A hexagon in the magnetic field B = 1.2

The vertices are (0, 0), (5, 0), (5, 5), (3, 5), (2, 4) and (0, 1). Bound the lowest eigenvalue λ₁ of the continuum (−i∇ − A)², with curl A = B and hard walls.

Bounds, including that on |A|, are rounded outwards (lower ones down, upper ones up). Percentages come from the printed bounds.

The flux is 1.2×19.5/2π = 3.72 quanta. Take A = B(0.1x − 0.5y + 0.6, 0.5x − 0.1y − 1.3).

corner | A/B | squared
(0, 0) | (0.6, −1.3) | 2.05
(5, 0) | (1.1, 1.2) | 2.65
(5, 5) | (−1.4, 0.7) | 2.45
(3, 5) | (−1.6, −0.3) | 2.65
(2, 4) | (−1.2, −0.7) | 1.93
(0, 1) | (0.1, −1.4) | 1.97

So |A| ≤ 1.63B, and by the triangle inequality no √λₙ moves faster than 1.63 per unit of B. If the bound so carried for level n exceeds Ritz value n − 1, Lehmann–Goerisch restores tight lower bounds below n. Each step thus spends at least one level. At B = 0, where Lehmann–Goerisch starts the chain from Liu's bound on a higher level, 1.0982 ≤ λ₁ ≤ 1.0983. Each row carries one bound to the next field, checks it against the Ritz value below it, and encloses λ₁ there.

at the old B | new B | carried bound | Ritz | λ₁
λ₃₀ ≥ 22.96 | 0.01 | (√22.96 − 0.0163)² ≥ 22.80 | λ₂₉ ≤ 22.29 | 1.098 to 1.099
λ₂₇ ≥ 21.16 | 0.02 | (√21.16 − 0.0163)² ≥ 21.01 | λ₂₆ ≤ 20.44 | 1.098 to 1.099
λ₂₅ ≥ 19.72 | 0.04 | (√19.72 − 0.0326)² ≥ 19.43 | λ₂₄ ≤ 19.11 | 1.098 to 1.099
λ₂₄ ≥ 18.93 | 0.06 | (√18.93 − 0.0326)² ≥ 18.64 | λ₂₃ ≤ 18.06 | 1.099 to 1.100
λ₂₁ ≥ 17.15 | 0.13 | (√17.15 − 0.1141)² ≥ 16.21 | λ₂₀ ≤ 15.92 | 1.103 to 1.104
λ₁₉ ≥ 15.50 | 0.2 | (√15.50 − 0.1141)² ≥ 14.61 | λ₁₈ ≤ 14.46 | 1.109 to 1.110
λ₁₈ ≥ 14.30 | 0.22 | (√14.30 − 0.0326)² ≥ 14.05 | λ₁₇ ≤ 13.86 | 1.112 to 1.113
λ₁₆ ≥ 13.55 | 0.32 | (√13.55 − 0.163)² ≥ 12.37 | λ₁₅ ≤ 12.28 | 1.127 to 1.128
λ₁₅ ≥ 12.20 | 0.36 | (√12.20 − 0.0652)² ≥ 11.74 | λ₁₄ ≤ 11.59 | 1.135 to 1.136
λ₁₄ ≥ 11.52 | 0.38 | (√11.52 − 0.0326)² ≥ 11.29 | λ₁₃ ≤ 11.14 | 1.139 to 1.140
λ₁₃ ≥ 11.08 | 0.46 | (√11.08 − 0.1304)² ≥ 10.22 | λ₁₂ ≤ 10.13 | 1.158 to 1.159
λ₁₂ ≥ 10.08 | 0.5 | (√10.08 − 0.0652)² ≥ 9.670 | λ₁₁ ≤ 9.584 | 1.169 to 1.170
λ₁₁ ≥ 9.555 | 0.6 | (√9.555 − 0.163)² ≥ 8.573 | λ₁₀ ≤ 8.448 | 1.200 to 1.201
λ₁₀ ≥ 8.430 | 0.63 | (√8.430 − 0.0489)² ≥ 8.148 | λ₉ ≤ 8.108 | 1.210 to 1.211
λ₉ ≥ 8.056 | 0.72 | (√8.056 − 0.1467)² ≥ 7.244 | λ₈ ≤ 7.152 | 1.243 to 1.244
λ₈ ≥ 7.139 | 0.81 | (√7.139 − 0.1467)² ≥ 6.376 | λ₇ ≤ 6.309 | 1.281 to 1.282
λ₇ ≥ 6.295 | 0.88 | (√6.295 − 0.1141)² ≥ 5.735 | λ₆ ≤ 5.675 | 1.313 to 1.314
λ₆ ≥ 5.661 | 1.01 | (√5.661 − 0.2119)² ≥ 4.697 | λ₅ ≤ 4.627 | 1.379 to 1.380
λ₅ ≥ 4.622 | 1.08 | (√4.622 − 0.1141)² ≥ 4.144 | λ₄ ≤ 4.115 | 1.418 to 1.419
λ₄ ≥ 4.102 | 1.2 | (√4.102 − 0.1956)² ≥ 3.347 | λ₃ ≤ 2.986 | 1.48897 to 1.48899

After 20 steps with 586 quintic functions (6.4 s), 1.48897 ≤ λ₁ ≤ 1.48899, a width of 0.0051% of the magnetic shift, which is about 1.48899 − 1.0982 = 0.39079. Also 2.110 ≤ λ₂ ≤ 2.112 and 2.985 ≤ λ₃ ≤ 2.986. The Landau bound λ₁ ≥ B reaches 81% of λ₁, and the diamagnetic bound, which is the field-free 1.0982, reaches 74%. Uncertified, the field-free state has the position covariance C ≈ [0.579, 0.143; 0.143, 0.714], so its shift B² det C/tr C ≈ 0.438 in the best linear gauge is 1.12 times the true one.